Cutting a C₂₄H₁₈ hydrocarbon with four hexagons into fragments: lower bounds in the Hubbard model

The molecule is C₂₄H₁₈, with the SMILES C(=Cc1cccc2cccc(-c3ccccc3)c12)c1ccccc1. Its 24 carbons, numbered in that order, have one π orbital each, and the 27 bonds are 1–2–…–17, 19–20–21–22–23–24, 1–19, 3–18, 7–18, 11–18, 12–17 and 19–24. The Hamiltonian is H = −t Σ hᵢⱼ + U Σ nᵢ↑nᵢ↓, where hᵢⱼ = Σσ (c†ᵢσ cⱼσ + h.c.) hops along a bond. Here t = 1 and U = 2, so energies are in units of t.

We bound E₀, the lowest energy of this finite lattice model with 24 π electrons, using interacting pieces of at most six atoms.

Bounds are rounded outwards (lower ones down, upper ones up), unless marked “about”. Gaps and percentages come from the printed numbers.

From above, the best determinant found gives −20.986 and a matrix-product state of bond dimension 300 gives E₀ ≤ −22.567, with a hopping energy of −31.4. For a lower bound, put xᵢ = nᵢ − 1 and qᵢ = xᵢ²/2. Since Σxᵢ = 0, the on-site terms equal 2Σqᵢ. If H is cut into pieces, E₀ is at least the sum of their lowest eigenvalues, each taken over all electron numbers N and spins S (Anderson's bound).

Start with the stars (an atom and its neighbours). Each term is shared equally among those of the 24 pieces that contain it. Like pieces share a row.

piece | how many | N, S | energy ≥
−(1/2)(h₁₂ + h₂₃) + (2/3)(q₁ + q₂) + (1/2)q₃ | 10 | 3, 1/2 | −1.0743
−(1/2)(h₁,₁₉ + h₁₉,₂₀ + h₁₉,₂₄) + (2/3)(q₁ + q₂₀ + q₂₄) + (1/2)q₁₉ | 1 | 4, 1 | −1.3690
−(1/2)(h₂₃ + h₃₄ + h₃,₁₈) + (2/3)(q₂ + q₄) + (1/2)(q₃ + q₁₈) | 3 | 4, 1 | −1.3877
−(1/2)(h₃,₁₈ + h₇,₁₈ + h₁₁,₁₈) + (1/2)(q₃ + q₇ + q₁₁ + q₁₈) | 1 | 4, 1 | −1.4242
−(1/2)(h₄₅ + h₅₆) + (2/3)(q₄ + q₅ + q₆) | 8 | 3, 1/2 | −1.0513
−(1/2)(h₁₀,₁₁ + h₁₁,₁₂ + h₁₁,₁₈) + (2/3)q₁₀ + (1/2)(q₁₁ + q₁₂ + q₁₈) | 1 | 4, 1 | −1.4061

So E₀ ≥ −10×1.0743 − 1.3690 − 3×1.3877 − 1.4242 − 8×1.0513 − 1.4061 = −27.5158. The pieces' ground states disagree: ⟨h₁₀,₁₁⟩ is 1.09 in {10, 11, 12, 18} but 1.41 in {9, 10, 11} (the symmetry-averaged trial state has 1.27), and ⟨q₁₁⟩ is 0.114 in {3, 7, 11, 18} but 0.220 in {10, 11, 12, 18} (the trial state has 0.192). Moving a little of a term to the piece where it contributes the higher energy raises the sum.

The next table tunes the shares, then adds a free-electron piece that spans the whole graph (its minimum is −Σ|one-electron levels|), and then lets overlapping pieces trade terms Sᵢ·Sⱼ, xᵢxⱼ and longer hops that cancel in the sum. A linking piece is a bond that those rings miss, with its neighbours if that makes at most six.

pieces | how many | atoms in each | equal | tuned | free piece | trades | gap/hopping energy | seconds
bonds | 27 | 2 | −43.34 | −43.32 | −30.01 | −30.01 | 24% | 4.6
stars | 24 | 3–4 | −27.52 | −25.57 | −25.47 | −25.31 | 8.7% | 8.8
connected triples | 36 | 3 | −29.60 | −28.05 | −26.25 | −26.18 | 12% | 14
hexagons with linking pieces | 8 | 4–6 | −25.74 | −24.61 | −24.24 | −23.84 | 4.1% | 38
connected sets of four | 55 | 4 | −30.03 | −25.06 | −25.01 | −23.97 | 4.5% | 62
bonds with all their neighbours | 27 | 4–6 | −27.70 | −24.90 | −24.84 | −23.50 | 3.0% | 80

For the bonds with all their neighbours, the three steps remove 55%, 1% and 26% of the equal shares' gap. Without the free piece, the tuned bonds do worse than simply dropping U, which gives about −32.99.

Here is a whole certificate on the hexagons with linking pieces, with the shares from the column “free piece” rounded. One piece is left with no terms. A piece's slack is its mean in the trial state less its bound.

piece | copies | N, S | energy ≥ | slack
−0.4(h₁₂ + h₃₄) − 0.7h₂₃ − 0.5h₃,₁₈ + 0.3q₁ + 1.8q₂ + 2.1q₃ − 0.1q₄ + 0.8q₁₈ | 1 | 5, 1/2 | −1.540 | 0.267
−0.4h₁₂ − 0.8h₁,₁₉ − 0.6(h₁₉,₂₀ + h₁₉,₂₄) + 1.7q₁ + 0.2q₂ + 2.1q₁₉ + 0.1(q₂₀ + q₂₄) | 1 | 5, 1/2 | −2.078 | 0.205
−0.3h₃₄ − 0.9h₄₅ − h₅₆ − 0.5h₆₇ − 0.1h₇,₁₈ − 0.1q₃ + 2.1q₄ + 2(q₅ + q₆) + q₇ + 0.1q₁₈ | 1 | 6, 0 | −2.296 | 0.187
−0.5h₇₈ − 0.1h₇,₁₈ − h₈₉ − 0.9h₉,₁₀ − 0.3h₁₀,₁₁ + q₇ + 2(q₈ + q₉) + 2.1q₁₀ − 0.1q₁₁ + 0.2q₁₈ | 1 | 6, 0 | −2.283 | 0.186
−0.4h₁₀,₁₁ − 0.7h₁₁,₁₂ − 0.5(h₁₁,₁₈ + h₁₂,₁₃ + h₁₂,₁₇) − 0.1q₁₀ + 2.1q₁₁ + 1.8q₁₂ + 0.9q₁₈ | 1 | tie, 5 to 7 electrons | −2.083 | 0.295
−0.4(h₁₂,₁₃ + h₁₂,₁₇) − (h₁₃,₁₄ + h₁₄,₁₅ + h₁₅,₁₆ + h₁₆,₁₇) + 0.2q₁₂ + 2(q₁₃ + q₁₄ + q₁₅ + q₁₆ + q₁₇) | 1 | 6, 0 | −4.265 | 0.109
−0.3(h₁₉,₂₀ + h₁₉,₂₄) − (h₂₀,₂₁ + h₂₁,₂₂ + h₂₂,₂₃ + h₂₃,₂₄) − 0.1q₁₉ + 1.9(q₂₀ + q₂₄) + 2(q₂₁ + q₂₂ + q₂₃) | 1 | 6, 0 | −4.120 | 0.113
−0.2(h₁₂ + h₁,₁₉) − 0.3(h₂₃ + h₃₄ + h₁₀,₁₁ + h₁₁,₁₂) − 0.5(h₃,₁₈ + h₆₇ + h₇₈ + h₁₁,₁₈) − 0.1(h₄₅ + h₉,₁₀ + h₁₂,₁₃ + h₁₂,₁₇ + h₁₉,₂₀ + h₁₉,₂₄) − 0.8h₇,₁₈ | 1 | free | −5.627 | 0.363

So E₀ ≥ −1.540 − 2.078 − 2.296 − 2.283 − 2.083 − 4.265 − 4.120 − 5.627 = −24.292. The slacks add up to 1.725, which is this certificate's gap, and 21% of that lies in the free piece. The best entry in the table of all the cuts gives −23.50 ≤ E₀ ≤ −22.567.